The spinless Salpeter equation for a particle of mass 1 in a Woods–Saxon well

In the continuum in three dimensions (ħ = c = 1), H = √(p² + 1) + V(r), with V = −0.3/(1 + e^(r − 6)). Bound the lowest level E for ℓ = 0 and 1. Gaps are relative to the binding energy below 1.

Bounds are rounded outwards (lower ones down, upper ones up). Gaps and other percentages come from the printed numbers.

Two local substitutes for the root give lower bounds. One is Herbst's inequality, which in the sector ℓ is |p| ≥ C/r with C = 2Γ(ℓ/2 + 1)²/Γ(ℓ/2 + ½)². It's applied after √(p² + 1) ≥ s|p| + √(1 − s²) for any s in [0, 1]. The other uses that the square root is operator monotone: for any φ(r), 1 + p² ≥ M = 1 + φ′ + (2ℓ + 2)φ/r − φ², so H ≥ V + √M if M ≥ 0. From above, the root lies below each tangent (1 + p² + μ²)/(2μ), which gives a Schrödinger operator, and Ritz's method can take it exactly in momentum space. All bounds are proved in interval arithmetic. Brackets show the gap to the best bound on the other side.

For ℓ = 0, where the binding energy is about 0.186 (uncertified):
- With C = 2/π and s = 0.21, V + 0.21C/r ≥ −0.2413, with its minimum at r ≈ 3.1, and the mass adds about 0.9777, so E ≥ 0.736 (42%).
- φ = 10r/(100 + r²) gives M = 1 + 30/(100 + r²) − 120r²/(100 + r²)² and E ≥ 0.792 (12%), tightest at r ≈ 4.1.
- φ = 17r/(100 + r²) − 2.4r/(25 + r²) gives M = 1 − 7.2/(25 + r²) + 51/(100 + r²) − 0.96r²/(25 + r²)² + 81.6r²/((100 + r²)(25 + r²)) − 323r²/(100 + r²)² and E ≥ 0.8058 (4.7%), tightest at r ≈ 0 and 4.2.
- The best φ solves a Klein–Gordon problem: a validated node count shows 1 + p² ≥ max(0.81432 − V, 0)², so E ≥ 0.81432 (0.073%).
- The nonrelativistic tangent μ = 1 adds 1 to the level of p²/2 + V, at most −0.181814, so E ≤ 0.81819 (2.1%).
- The tangent μ = 1.07 adds about 1.002290 to the level of p²/2.14 + V, at most −0.186464, so E ≤ 0.81583 (0.81%).
- The radial function e^(−0.4r) has ⟨V⟩ ≈ −0.241600 and ⟨p²⟩ = 0.16, so Jensen's inequality would put its kinetic term below 1.077033. Its momentum density, ∝ p²/(p² + 0.16)⁴, gives about 1.072254, so E ≤ 0.83066 (8.8%).
- Polynomials of 4, 6 and 8 terms times e^(−1.2r) give E ≤ 0.815479, 0.814499 and 0.814455 (1.9 s).
So 0.81432 ≤ E ≤ 0.814455, a gap of 0.073%. The last Ritz step gained 33% of that.

For ℓ = 1, where the binding energy is about 0.0981 (uncertified):
- With C = π/2 and s = 0.36, V + 0.36C/r ≥ −0.12305, with its minimum at r ≈ 4.1, and the mass adds about 0.93295, so E ≥ 0.8099 (94%).
- φ = 13r/(100 + r²) gives M = 1 + 65/(100 + r²) − 195r²/(100 + r²)² and E ≥ 0.8791 (23%), tightest at r ≈ 4.8.
- φ = 26r/(100 + r²) − 0.18r e^(−0.1r) gives M = 1 − 0.9e^(−0.1r) + 0.018r e^(−0.1r) − 0.0324r²e^(−0.2r) + 130/(100 + r²) + 9.36r²e^(−0.1r)/(100 + r²) − 728r²/(100 + r²)² and E ≥ 0.8839 (18%), tightest at r ≈ 0 and 4.7.
- The best φ gives E ≥ 0.90176 (0.20%).
- The nonrelativistic tangent μ = 1 adds 1 to the level of p²/2 + V, at most −0.089087, so E ≤ 0.91092 (9.3%).
- The tangent μ = 1.12 adds about 1.006429 to the level of p²/2.24 + V, at most −0.102022, so E ≤ 0.90441 (2.7%).
- The radial function r e^(−0.49r) has ⟨V⟩ ≈ −0.195214 and ⟨p²⟩ = 0.2401, so Jensen's inequality would put its kinetic term below 1.113598. Its momentum density, ∝ p⁴/(p² + 0.2401)⁶, gives about 1.108671, so E ≤ 0.91346 (12%).
- Polynomials of 4, 6 and 8 terms times r e^(−r) give E ≤ 0.902270, 0.902008 and 0.901961 (1.5 s).
So 0.90176 ≤ E ≤ 0.901961, a gap of 0.20%. The last Ritz step gained 23% of that.

The step from ℓ = 0 to ℓ = 1 is therefore between 0.08730 and 0.08765.